A Delsarte–Yudin test of 9 mutually unbiased real bases in dimension 16 as a ground state of 1/r² on ℝP¹⁵

N = 144 undirected axes in ℝ¹⁶ act as classical particles. Two at an angle θ have the distance r = sin θ. The energy E sums 1/r² over all 10296 pairs, and E₀ is its minimum. The candidate is all 9 mutually unbiased bases that are known to exist here.

Bounds are rounded outwards (lower ones down, upper ones up).

A vector is orthogonal to the 15 others of its basis, and has squared overlap 1/16 with the 128 in other bases.

With t = cos²θ, a pair has f(t) = 1/(1 − t). The zonal polynomials of ℝP¹⁵ are P₁ = (16t − 1)/15, P₂ = (120t² − 36t + 1)/85, P₃ = (704t³ − 440t² + 60t − 1)/323, … Decimals are calculated from unrounded values, and then rounded.
t | partners n | f | P₁ | P₂ | P₃
0 | 15 | 1 | −1/15 | 1/85 | −1/323
1/16 | 128 | 16/15 | 0 | −5/544 | 77/20672
So E/N = ½ Σ n f = 2273/30. The candidate's structure factors S_k = 1 + Σ n P_k are S₁ = 0, S₂ = 0, S₃ = 462/323, so it's a 2-design. Any configuration's S_k are sums of squares, and for h = Σ c_k P_k,
2E/N = 144c₀ − h(1) + Σ n (f − h) + Σ_(k≥1) c_k S_k.
A bound needs h ≤ f and c₁, c₂, … ≥ 0.

Equality needs h to touch f at each of the candidate's values of t, tangentially except at 0. That takes degree 2, which the design's strength covers. The divided differences of f at 0, 1/16, 1/16 are
order 0: 1, 16/15, 16/15
order 1: 16/15, 256/225
order 2: 256/225
Newton's products expand as
t = 1/16 + (15/16) P₁
t(t − 1/16) = 5/768 + (57/256) P₁ + (17/24) P₂
So h = 29/27 + (94/75) P₁ + (544/675) P₂. The slack f − h = (256/225)t(t − 1/16)²/(1 − t) is nonnegative on [0, 1).

Hence E₀/N ≥ (144c₀ − h(1))/2 = (144 × 29/27 − 47/15)/2. Both slack sums vanish exactly on the candidate, so it is a ground state, and 75.76666 ≤ E₀/N ≤ 75.76667. Newton's products have no negative coefficient on P₁, P₂, …, so the proof works for every f with nonnegative derivatives: the candidate is universally optimal in Cohn and Kumar's sense.

Lower degrees give 75.737 (degree 1, contacts at 0.056).